The Hartree–Fock weight in triplet BS⁺, from energy moments

BS⁺ has a bond of 1.71 Å, with z pointing from B to S. Ĥ is the Coulomb Hamiltonian of 8 electrons (12 more are frozen) in 8 orbitals: 5σ² 6σ² 2π³ 7σ¹ of Hartree–Fock (ROHF) in cc-pVTZ, and the 3 virtual combinations closest to the STO-3G space. Its rounded integrals define a finite-basis problem, not the continuum one. Energies are in mEh, with totals counted from E(ROHF) = −421.824 Eh. The spin-averaged Fock levels are 5σ −1266 (74% on S), 6σ −855 (73% on S), 2π −702/−532, 7σ −491 (95% on B), 3π −117/−105 and 8σ 234 (53% on B). Percentages are uncertified weights of orbitals on atoms and, below, of vectors in excitations i → a of the ROHF determinant (only the largest are listed).

ψ is the lowest of 592 ³B₂ states (in C₂v), with energy E₀. Bound w = |⟨Φ|ψ⟩|², for the ROHF determinant Φ, from its Lanczos coefficients a_k (diagonal) and b_k, which encode its energy moments, and a sharp floor under the second level. Bounds are rounded outwards. Widths are taken from the printed bounds; other table entries, intermediate steps and diagnostics use unrounded values.

As exceptions, (V/D)², the share of the variance and the share of the slack come from the printed numbers.

The second ³B₂ level (87% 2π → 3π), rounded down, is β = 154. A verified Cholesky factorization of Ĥ − β plus a rank-one term proves that only ψ lies below it (this step needs the whole matrix, and is not timed below). So w is Φ's whole weight below 154. These are the heaviest excitations in ψ, each with the norm V and mean energy D of its part of ĤΦ, and the first-order weight (V/D)² (all uncertified):
excitation | coupling V | energy D | (V/D)² | weight in ψ
2π → 3π | 19 | 280 | 0.0046 | 0.016
2π² → 3π² | 99 | 942 | 0.011 | 0.013
6σ 2π → 3π 8σ | 121 | 1308 | 0.0086 | 0.0085
6σ 7σ → 3π² | 39 | 659 | 0.0035 | 0.0047
6σ 2π → 7σ 3π | 46 | 994 | 0.0021 | 0.0044

Their V² make up 46% of the variance, b₁² = 247.84². With a₁ = 0, Cantelli's inequality gives w ≥ 154²/(154² + 247.84²) ≈ 0.278. Next, a₂ = 1413.79, so the Ritz values are 706.895 ∓ √(706.895² + 247.84²) = −42.19 and 1455.98. As E₀ is below the first, averaging (Ĥ − 1455.98)² in Φ gives w ≤ (247.84² + 1455.98²)/1498.17² ≈ 0.972 (Gauss). For the other side, the pivots of the Lanczos matrix minus β start from d₁ = −154, with d₂ = 1413.79 − 154 + 247.84²/154 = 1658.7. Closing the chain with a* = β + b₂²/d₂ = 154 + 656.46²/1658.7 = 413.8 makes β an eigenvalue, with the levels −93.4, 154 and 1767 (Gauss–Radau) and the lowest eigenvector (1, −0.3769, 0.4878). No spectrum with these moments has less weight below β (Chebyshev–Markov–Stieltjes), so w ≥ 1/(1 + 0.3769² + 0.4878²) ≈ 0.724.

Repeating this for 10 steps (2 ms to find a_k and b_k), the lowest levels also enclose E₀ (Lehmann, Ritz). The last column uses the uncertified w = 0.93142:
k | a_k | b_k | d_k | a* | E₀ ≥ | E₀ ≤ | w ≥ | w ≤ | width/(1 − w)
1 | 0 | 248 | −154 | −245 | −398.9 | 0 | 0.278 | 1 | 11
2 | 1414 | 656 | 1659 | 414 | −93.5 | −42.1 | 0.724 | 0.972 | 3.6
3 | 2055 | 1167 | 1641 | 984 | −64.5 | −48.8 | 0.858 | 0.960 | 1.5
4 | 2606 | 1459 | 1622 | 1466 | −58.2 | −51.4 | 0.898 | 0.951 | 0.77
5 | 3103 | 1667 | 1638 | 1851 | −56.2 | −52.7 | 0.913 | 0.945 | 0.47
6 | 3501 | 1550 | 1650 | 1610 | −55.3 | −53.6 | 0.921 | 0.939 | 0.26
7 | 3257 | 1626 | 1647 | 1760 | −54.86 | −54.06 | 0.9255 | 0.9352 | 0.14
8 | 3577 | 1434 | 1817 | 1286 | −54.61 | −54.26 | 0.9284 | 0.9332 | 0.070
9 | 3697 | 2156 | 2411 | 2082 | −54.50 | −54.32 | 0.9298 | 0.9326 | 0.041
10 | 4075 | 1597 | 1993 | 1434 | −54.439 | −54.360 | 0.9307 | 0.9321 | 0.020

At k = 3, 72% of the slack is in the lower bound, whose spectrum puts 0.11 at 154. The true second level has 0.0055, and the heaviest excited levels have 0.0055 at 155 (87% 2π → 3π), 0.014 at 249 (64% 2π → 3π) and 0.0056 at 303 (50% 2π → 3π), uncertified. Lowering β to 50 or −13 would leave w ≥ 0.664 or 0.212. Knowing E₀ = −54.40 would give Eckart's w ≥ 154/208.40 ≈ 0.738, and Gordon's w ≤ 1/(1 + (54.40/247.84)²) ≈ 0.955, and then [0.900, 0.943] at k = 2, [0.920, 0.937] at k = 3 and [0.9263, 0.9338] at k = 4.

Varying B–S, with new orbitals each time:
B–S | b₁ | a₂ | b₂ | β | w ≥ (Cantelli) | w at k = 2 | w later | heaviest excitation
1.50 Å | 258 | 1645 | 714 | 222 | 0.426 | [0.822, 0.978] | [0.9483, 0.9522] at k = 7 | 1.4% 2π² → 3π²
1.71 Å | 248 | 1414 | 656 | 154 | 0.278 | [0.724, 0.972] | [0.9284, 0.9332] at k = 8 | 1.6% 2π → 3π
2.00 Å | 229 | 1088 | 571 | 83 | 0.116 | [0.527, 0.961] | [0.8875, 0.8905] at k = 11 | 2.6% 2π → 3π
2.30 Å | 214 | 750 | 414 | 39 | 0.032 | [0.383, 0.935] | [0.8655, 0.8689] at k = 12 | 2.9% 6σ² → 3π²
2.70 Å | 193 | 631 | 235 | 59 | 0.085 | [0.663, 0.927] | [0.9027, 0.9069] at k = 9 | 4.9% 6σ² → 3π²

So w is lower at 2.30 Å than at any other value shown.